Weighted clusters for the SU(3) Heisenberg model on the stacked breathing kagome lattice, J = (1, 0.6, 0.3)

SU(3) spins, each with three colours, sit on the infinite stacked breathing kagome lattice (identical layers directly above each other). Its 3D cell has three sites (A1 to A3), and A2(1,−1,0) is A2 shifted by (1,−1,0) cells. Each cell's nine bonds form three symmetry classes:
class 1, J₁ = 1: A1–A2, A1–A3, A2–A3 (in a layer, making triangles)
class 2, J₂ = 0.6: A1–A2(1,−1,0), A1–A3(0,−1,0), A2–A3(−1,0,0) (in a layer, making triangles)
class 3, J₃ = 0.3: A1–A1(0,0,1), A2–A2(0,0,1), A3–A3(0,0,1) (between layers, making chains)
H = Σ J Pᵢⱼ counts each bond once. Pᵢⱼ swaps two sites' colours. Bound the ground-state energy per site, e.

Bounds are rounded outwards (lower ones down, upper ones up). Gaps and percentages come from the printed numbers.

Let p₁, p₂, p₃ be the means of ⟨P⟩ over each class. Then e = p₁ + 0.6 p₂ + 0.3 p₃. The contents of Young diagrams with at most three rows show 2p₁ + p₂ ≥ −2 on a three-arm star (A1, A2, A3, A3(0,−1,0)), 2p₁ + 2p₃ ≥ −2 on a four-arm star (A1, A2, A3, A1(0,0,1), A1(0,0,−1)) and 2p₁ + 2p₂ ≥ −2 on a four-arm star (A1, A2, A3, A3(0,−1,0), A2(1,−1,0)). Multiplying by 0.1, 0.15 and 0.25 and summing gives e ≥ −1.0000.

Any state bounds e from above. These repeat a unit along the given cell vectors, perhaps with commuting or disjoint gates on top, so that interval arithmetic can evaluate them on the infinite lattice.
optimized unit | repeated by | e ≤
six unentangled spins | (1,0,0) (0,1,0) (0,0,2) | 10⁻⁶
one 9-site cluster | (1,0,1) (1,−1,−1) (0,1,−1) | −0.7191
one 9-site cluster joined by three 3-site gates | (1,0,1) (1,−1,−1) (0,1,−1) | −0.7191

For Anderson's cluster bound, spread one cell's total couplings, 3 for p₁, 1.8 for p₂ and 0.9 for p₃, over the matching terms in a cluster, to make an operator W. Averaged over its symmetry copies, ⟨W⟩ = 3e in the ground state, so e ≥ λ/3 for its lowest eigenvalue λ. The weights can be tuned, and other terms added with weights that cancel over equivalent places, since neither changes that average. These are four of 20 clusters tried with tuned weights, each the best trade-off of bound and simplicity in its size range, except II, picked as a weaker contrast:
I, A1 with its six neighbours and one further site: A1, A2, A3, A2(1,−1,0), A3(0,−1,0), A1(0,0,1), A1(0,0,−1), A2(0,−1,0)
II, a class-2 bond with six of its nine neighbours: A1, A2(1,−1,0), A2, A1(1,−1,0), A1(0,0,1), A1(0,0,−1), A2(1,−1,1), A2(1,−1,−1)
III, A1 with its six neighbours and three further sites: A1, A2, A3, A2(1,−1,0), A3(0,−1,0), A1(0,0,1), A1(0,0,−1), A2(0,−1,0), A2(0,0,1), A2(0,0,−1)
IV, a class-1 bond with its nine neighbours: A1, A2, A3, A3(−1,0,0), A3(0,−1,0), A1(−1,1,0), A2(1,−1,0), A1(0,0,1), A1(0,0,−1), A2(0,0,1), A2(0,0,−1)

The table has certified lower bounds on e, with the number of free weights in brackets. The gap is from a row's best bound to the best trial state's energy, relative to 1.3524, that state's depth below the infinite-temperature energy 19/30.
cluster | sites | bonds by class | equal weights | tuned weights | added pair terms | added three-site terms | gap | seconds
I | 8 | 4+3+2 | −1.0854 | −0.8494 (5) | −0.8451 (11) | −0.8445 (25) | 9.3% | 0.8
II | 8 | 2+3+4 | −1.4155 | −1.2390 (1) | none free | −1.2296 (2) | 38% | 0.5
III | 10 | 6+3+4 | −1.1014 | −0.8436 (7) | −0.8398 (17) | not run | 8.9% | 3
IV | 11 | 5+6+4 | −1.0703 | −0.8263 (4) | −0.8250 (8) | not run | 7.8% | 8
On IV, tuned weights close 69% of the gap from −1.0703 and added pair terms 0.37%.

Number the sites of IV from 1 to 11. Each row's terms share its weight evenly.
for | terms | equal weight | mean in a ground state of that W | tuned weight
p₁ | 1–2 | 0.6 | −0.633 | 1.69
p₁ | 1–3, 2–3 | 1.2 | −0.814 | 1.22
p₁ | 8–10, 9–11 | 1.2 | −0.976 | 0.09
p₂ | 1–5, 2–4 | 0.6 | −0.172 | 0.88
p₂ | 1–7, 2–6 | 0.6 | −0.172 | 0.88
p₂ | 4–6, 5–7 | 0.6 | −1.000 | 0.04
p₃ | 1–8, 1–9, 2–10, 2–11 | 0.9 | 0.137 | 0.9
Equal weights let p₂ be −1.000 on 4–6 but −0.172 on the equivalent 1–5. Tuning gives these two terms the weights 0.020 and 0.44, and both means become −0.043 in a mixture of the tuned W's lowest states. For the Young diagrams [7,3,1], [5,4,2], [7,2,2], [5,3,3], [6,4,1], W's lowest levels are −2.4794, −2.4785, −2.4783, −2.4761, −2.4633, and no other sector goes below the least of them. With these rounded weights, interval Cholesky factorization proves W ≥ −2.4795, so e ≥ −0.8265. The table's −0.8263 comes from a separate certificate, with the weights tuned to seven decimals.

That optimum still tells apart operators that the lattice makes equivalent. Added terms equalize the set below, the best of up to four tried, using one of the four further free weights.
added terms | mean beforehand | weight
P on 1–10, 1–11, 2–8, 2–9 | 0.447 | 0.11
P on 3–8, 3–9, 3–10, 3–11 | 0.384 | −0.11
The seven earlier weights are now 1.63, 1.29, 0.08, 0.88, 0.88, 0.04, 0.9. With this rounding, W ≥ −2.4756, so e ≥ −0.8252, a gain of 0.0013. The table's −0.8250 comes from a separate certificate, with all eight free weights tuned to seven decimals.

The best lower bound is the table's entry for IV with added pair terms, whose certificate isn't printed. So −0.8250 ≤ e ≤ −0.7191, which is 0.7191 to 0.8250 below the unentangled state's 0. Diagonalizing 9 sites with periods (1,0,1) (1,−1,−1) (0,1,−1) gives an uncertified −0.7962.
uncertified mean | optimum of cluster IV | best trial state | difference × coefficient in e
p₁ | −0.8448 | −0.9795 | −0.1347
p₂ | −0.0406 | 0.2672 | 0.1847
p₃ | 0.1475 | 0.3333 | 0.0557
The last column adds up to 0.1057, which differs from cluster IV's gap of 0.1059 owing to rounding.

Retuning cluster I, without added terms, at other values of J₂ gives these bounds, beside its uncertified means:
J₂ | e ≥ | p₁ | p₂ | p₃
0 | −0.9285 | −0.97 | 0.36 | 0.13
0.2 | −0.8798 | −0.95 | 0.19 | 0.11
0.4 | −0.8521 | −0.91 | 0.08 | 0.09
0.8 | −0.8789 | −0.70 | −0.25 | 0.07
1 | −0.9534 | −0.49 | −0.49 | 0.08
1.4 | −1.2187 | −0.15 | −0.79 | 0.12
Used as a trial state at another J₂, the original ground state has energy e + (p₂)(J₂ − 0.6), which can't be below that row's bound. Since e ≤ −0.7191, J₂ = 1 gives p₂ ≥ (−0.9534 + 0.7191)/0.4 ≥ −0.586 and J₂ = 0 gives p₂ ≤ (−0.9285 + 0.7191)/(−0.6) ≤ 0.349.